Bound states of a network with five attractive vertices and two leads

The wires are AC, BD, FH of length 1; CE, CF, DF of length 2; AB, BH, DE, EG, GH of length 3. Half-infinite leads start at A (two of them). A continuous ψ has the energy ∫ψ′² + Σαψ(vertex)², with α = −2 at B, C and G; α = −1 at E and F; α = 0 at A, D and H. Count the levels λ = −κ² below the continuum, and bound them.

Bounds on λ and κ are rounded outwards (lower ones down, upper ones up), and for the supersolution κ coth κℓ is rounded down and κ/sinh κℓ up. Percentages and factors come from the printed bounds, and are rounded up.

For given vertex values, named after the vertices, the least energy is approached with ψ linear on the wires and nearly constant on the leads:

4A²/3 − B²/3 + 11D²/6 + E²/6 + F² − 4G²/3 + 5H²/3 − 2AB/3 − 2AC − 2BD − 2BH/3 − CE − CF − 2DE/3 − DF − 2EG/3 − 2FH − 2GH/3
= (4/3)(A − B/4 − 3C/4)² − (4/3)(G + E/4 + H/4)² − (5/12)(B + 3C/5 + 12D/5 + 4H/5)² + (1/4)(E − 2C − 4D/3 + H/3)² − (8/5)(C + D/24 + 5F/16 − 11H/48)² + (91/24)(D − 23F/182 + 43H/182)² + (2393/2184)(F − 2187H/2393)² + (2264/2393)H².

With three negative squares, there are exactly three negative levels.

Cutting every wire at its midpoint lowers all levels, and forcing ψ = 0 at a vertex's neighbours raises the lowest. Either way, each attractive vertex is left at the centre of a star, whose κ solves one equation.

vertex | cut star | pinned star
B | κ[tanh(κ/2) + 2 tanh(3κ/2)] = 2, κ ≤ 0.915 | κ[coth(κ) + 2 coth(3κ)] = 2, κ ≥ 0.392
C | κ[tanh(κ/2) + 2 tanh(κ)] = 2, κ ≤ 1.005 | unbound: Σ1/ℓ = 2 ≥ 2
E | κ[tanh(κ) + 2 tanh(3κ/2)] = 1, κ ≤ 0.544 | unbound: Σ1/ℓ = 7/6 ≥ 1
F | κ[tanh(κ/2) + 2 tanh(κ)] = 1, κ ≤ 0.67 | unbound: Σ1/ℓ = 2 ≥ 1
G | κ[2 tanh(3κ/2)] = 2, κ ≤ 1.082 | κ[2 coth(3κ)] = 2, κ ≥ 0.994

So −1.18 ≤ λ₁ ≤ −0.988.

For given vertex values, the least energy plus κ²∫ψ² is a quadratic form. Its matrix Q has the diagonal α + κ×(leads) + Σκ coth κℓ and the off-diagonals −κ/sinh κℓ. At κ = 1.01, (κ coth κℓ, κ/sinh κℓ) is (1.318, 0.849) for ℓ = 1; (1.046, 0.273) for ℓ = 2; (1.014, 0.098) for ℓ = 3. Rounded down and applied to (1, 1, 2, 1, 2, 1, 20, 1), Q gives

A: 4.352×1 − 0.098×1 − 0.849×2 = 2.556
B: 1.346×1 − 0.098×(1 + 1) − 0.849×1 = 0.301
C: 1.410×2 − 0.849×1 − 0.273×(2 + 1) = 1.152
D: 3.378×1 − 0.849×1 − 0.098×2 − 0.273×1 = 2.06
E: 2.074×2 − 0.273×2 − 0.098×(1 + 20) = 1.544
F: 2.410×1 − 0.273×(2 + 1) − 0.849×1 = 0.742
G: 0.028×20 − 0.098×(2 + 1) = 0.266
H: 3.346×1 − 0.098×(1 + 20) − 0.849×1 = 0.439

Such a positive vector with no negative row (a supersolution) makes Q positive semidefinite, so λ₁ ≥ −1.0201. In general Q has one negative pivot for each level below −κ². Take the pivots from A to H.

At κ = 1 they are 4.32, 1.32, 1.22, 2.81, 1.98, 2.30, 0.0049, 0.900, and at 0.999 the negative one is H's −0.53, so −1.0000 ≤ λ₁ ≤ −0.9980.
At κ = 0.662 they are 3.15, 0.506, 0.387, 0.855, 0.672, 0.613, −0.711, 0.114, and at 0.661 the negative ones are G's −0.72 and H's −0.012, so −0.4383 ≤ λ₂ ≤ −0.4369.
At κ = 0.547 they are 2.78, 0.260, 0.121, −1.75, 0.230, −0.0076, 29.9, 1.11, and at 0.546 the negative ones are D's −1.8, F's −0.20 and H's −0.98, so −0.2993 ≤ λ₃ ≤ −0.2981.

Against those upper bounds, κ² of the deepest cut stars overstates the binding energies by at most 18%, a factor of 2.4 and a factor of 2.9, and the supersolution, with κ set just above the numerical ground state's, overstates the first by at most 2.3%.